Eight impenetrable particles of unequal masses

Point particles of masses 2, 1, 1, 4, 4, 4, 4 and 2 keep that order in a hard box of length 1. H = −Σ(1/mᵢ)∂ᵢ², and ψ vanishes at every contact, so this is a billiard in an 8-simplex. Bound its ground energy E, in units of π².

Bounds are rounded outwards (lower ones down, upper ones up). Percentages come from the printed bounds.

Equal masses m are free fermions with E = 204/m, and adding mass lowers E, so 51 ≤ E ≤ 204.

Let s₀, …, s₈ be the gaps. Their product φ is positive, and its local energy Hφ/φ, whose minimum is a lower bound (Barta), is 1/(s₀s₁) + 2/(s₁s₂) + 2/(s₂s₃) + 1/(2s₃s₄) + 1/(2s₄s₅) + 1/(2s₅s₆) + 1/(2s₆s₇) + 1/(s₇s₈). Apply AM–GM with the weights (7, 7, 8, 4, 5, 5, 4, 8)/48. The resulting monomial is least at s = (7, 14, 15, 12, 9, 10, 9, 12, 8)/96, so π²E ≥ 8×48³/(7¹⁴·8¹⁶·9¹⁸·10¹⁰·12²⁴·14²¹·15¹⁵·16¹⁶·20¹⁰)^(1/48), or E ≥ 57.26.

Dropping the kinetic energy of every (k + 1)-th particle turns it into a wall that may stand anywhere. A block between walls costs e/length², and by Hölder the blocks together cost at least (Σ∛e)³. Unequal blocks are triangles and tetrahedra, certified by finite elements. Their e and all cube roots are rounded down.

k | frozen particles | blocks' masses and e | cost
1 | 1, 3, 5, 7 | (1) 1; (4) 1/4; (4) 1/4; (2) 1/2 | (1 + 0.629 + 0.629 + 0.793)³ ≥ 28.40
1 | 2, 4, 6, 8 | (2) 1/2; (1) 1; (4) 1/4; (4) 1/4 | (0.793 + 1 + 0.629 + 0.629)³ ≥ 28.40
2 | 1, 4, 7 | (1, 1) 5; (4, 4) 5/4; (2) 1/2 | (1.709 + 1.077 + 0.793)³ ≥ 45.84
2 | 2, 5, 8 | (2) 1/2; (1, 4) 2.812; (4, 4) 5/4 | (0.793 + 1.411 + 1.077)³ ≥ 35.31
2 | 3, 6 | (2, 1) 3.643; (4, 4) 5/4; (4, 2) 1.821 | (1.538 + 1.077 + 1.221)³ ≥ 56.44
3 | 1, 5 | (1, 1, 4) 9.474; (4, 4, 2) 4.581 | (2.115 + 1.660)³ ≥ 53.79
3 | 2, 6 | (2) 1/2; (1, 4, 4) 6.327; (4, 2) 1.821 | (0.793 + 1.849 + 1.221)³ ≥ 57.64
3 | 3, 7 | (2, 1) 3.643; (4, 4, 4) 7/2; (2) 1/2 | (1.538 + 1.518 + 0.793)³ ≥ 57.02
3 | 4, 8 | (2, 1, 1) 11.25; (4, 4, 4) 7/2 | (2.240 + 1.518)³ ≥ 53.07

Each particle moves in k of its k + 1 rows, so E ≥ 28.40 + 28.40 ≥ 56.80, E ≥ (45.84 + 35.31 + 56.44)/2 ≥ 68.79 and E ≥ (53.79 + 57.64 + 57.02 + 53.07)/3 ≥ 73.84. From above, try Πsᵃ, with a power a for each gap.

gap | adjacent Σ1/m | a | Σ(1/m)/(2a − 1) | mean s
s₀ | 1/2 | 5/4 | 1/3 | 3.5/35.5 = 0.099
s₁ | 1/2 + 1 = 3/2 | 7/4 | 3/5 | 4.5/35.5 = 0.127
s₂ | 1 + 1 = 2 | 2 | 2/3 | 5/35.5 = 0.141
s₃ | 1 + 1/4 = 5/4 | 7/4 | 1/2 | 4.5/35.5 = 0.127
s₄ | 1/4 + 1/4 = 1/2 | 5/4 | 1/3 | 3.5/35.5 = 0.099
s₅ | 1/4 + 1/4 = 1/2 | 5/4 | 1/3 | 3.5/35.5 = 0.099
s₆ | 1/4 + 1/4 = 1/2 | 5/4 | 1/3 | 3.5/35.5 = 0.099
s₇ | 1/4 + 1/2 = 3/4 | 3/2 | 3/8 | 4/35.5 = 0.113
s₈ | 1/2 | 5/4 | 1/3 | 3.5/35.5 = 0.099

With Σ(2a + 1) = 35.5 and the fourth column's sum, Dirichlet's integral gives π²E ≤ 34.5×33.5×(457/120)/4. A polynomial factor improves on it:

degree | terms | E ≤ | excess over 73.84 | time
0 | 1 | 111.5 | 51% | 6 ms
1 | 9 | 110.2 | 49% | 7 ms
2 | 45 | 102.1 | 38% | 10 ms
3 | 165 | 99.65 | 35% | 60 ms

So 73.84 ≤ E ≤ 99.65, where the lower bound is that of k = 3. The last trial state has the mean gaps (0.096, 0.138, 0.152, 0.131, 0.095, 0.094, 0.094, 0.107, 0.093).